Seven quantum particles joined as a network of 9 bonds: bounds from springs

Seven distinguishable particles of mass 1 move in the two-dimensional continuum at zero total momentum. They are bonded along 14, 15, 23, 24, 25, 36, 37, 45, 67, and H = Σpᵢ²/2mᵢ + Σ_bonds v(r), with ħ = 1. Bound the ground-state energy E for v = −1/r and v = r⁴.

Bounds are rounded outwards (lower ones down, upper ones up), and the constants in their formulas in the safe direction; error margins can move even an exact value by one in its last digit. Percentages come from the printed numbers.

If the kinetic energy is at least Σap², with each p conjugate to its bond, then E is at least the sum of the lowest levels e(a) of ap² + v. The naive split divides each particle's 1/2m equally among its bonds. Any springs kr²/2 on the bonds give a split that wastes nothing: if their ground state has ⟨r²⟩ = D on a bond, then a = kD²/2 and p = Σₗ⟨rₗ·r⟩pₗ/⟨r²⟩ (optimized Hall–Post). In the tables D, a and e are rounded down in turn, and sums count each bond of a row. For k = 1 the normal modes' z = ω² solve (z − 3)(z − 4)(z⁴ − 11z³ + 40z² − 52z + 14) = 0, and are 0.359, 2.28, 3, 3.59, 4, 4.78, so Σω = ΣD ≈ 9.92.
bonds | naive a | D | a
14, 15 | 1/4 + 1/6 = 5/12 | 1.10145 | 0.60659
23 | 1/6 + 1/6 = 1/3 | 1.21089 | 0.73312
24, 25 | 1/6 + 1/6 = 1/3 | 1.06019 | 0.56200
36, 37 | 1/6 + 1/4 = 5/12 | 1.11537 | 0.62202
45 | 1/6 + 1/6 = 1/3 | 0.99999 | 0.49999
67 | 1/4 + 1/4 = 1/2 | 1.15470 | 0.66666

For v = −1/r, scaling gives e(a) = −1/a. The best springs obey k ∝ 1/D^(3/2), solved by iteration (0.05 s) and rounded.
bond | naive e | e at k = 1 | tuned k | D | a | e
14 (×2) | −2.400 | −1.6486 | 0.8 | 1.2127 | 0.5882 | −1.7002
23 | −3.000 | −1.3641 | 0.5 | 1.6551 | 0.6848 | −1.4603
24 (×2) | −3.000 | −1.7794 | 0.87 | 1.1440 | 0.5693 | −1.7566
36 (×2) | −2.400 | −1.6077 | 0.63 | 1.4191 | 0.6343 | −1.5766
45 | −3.000 | −2.0001 | 1 | 1.0439 | 0.5448 | −1.8356
67 | −2.000 | −1.5001 | 0.59 | 1.4865 | 0.6518 | −1.5343
Summing over bonds gives E ≥ −23.600 (naive), −14.9357 (k = 1) and −14.8970 (tuned k). Parabolas α + 0.773 kr²/2 that touch v lie above it, so envelope theory gives Σα + Σω ≤ −11.168 + 8.468 × √0.773, and E ≤ −3.722. A Gaussian with variances sD has ⟨H⟩ ≤ 2.1170/s − 9.9525/√s, so E ≤ −11.697 at s = 0.181. Write it as exp(−ρ²/4s). Any function of this hyperradius ρ sees at most −0.70567∇² − 32.267/ρ in 12 dimensions, the operator that reproduces those terms, so E ≤ −12.193.
Thus −14.8970 ≤ E ≤ −12.193. Relative to the best upper bound, the three splits fall short by 94%, 22% and 22%, and the envelope misses by 69%. Tuning the springs closes 1% of the gap left at k = 1.

For v = r⁴, scaling gives e(a) ≥ 2.34482 a^(2/3). The best springs obey k ∝ D, solved by iteration (0.06 s) and rounded.
bond | naive e | e at k = 1 | tuned k | D | a | e
14 (×2) | 1.308 | 1.68024 | 0.94 | 1.14229 | 0.61326 | 1.69254
23 | 1.127 | 1.90645 | 1 | 1.21855 | 0.74243 | 1.92255
24 (×2) | 1.127 | 1.59686 | 0.91 | 1.11036 | 0.56096 | 1.59489
36 (×2) | 1.308 | 1.70862 | 0.94 | 1.14587 | 0.61711 | 1.69961
45 | 1.127 | 1.47712 | 0.87 | 1.05555 | 0.48467 | 1.44679
67 | 1.477 | 1.78942 | 0.97 | 1.17851 | 0.67360 | 1.80181
Summing over bonds gives E ≥ 11.217 (naive), 15.14443 (k = 1) and 15.14523 (tuned k). Parabolas α + 2.87 kr²/2 that touch v lie below it, so envelope theory gives Σα + Σω ≥ −4.061 + 9.602 × √2.87, and E ≥ 12.205. A Gaussian with variances sD has ⟨H⟩ ≤ 2.4007/s + 93.517 s², so E ≤ 15.381 at s = 0.234. Functions of its hyperradius see at most −0.80024∇² + 0.55665 ρ⁴ in 12 dimensions, so E ≤ 15.309.
Thus 15.14523 ≤ E ≤ 15.309. Relative to the best upper bound, the three splits fall short by 27%, 1.1% and 1.1%, and the envelope misses by 20%. Tuning the springs closes under 1% of the gap left at k = 1.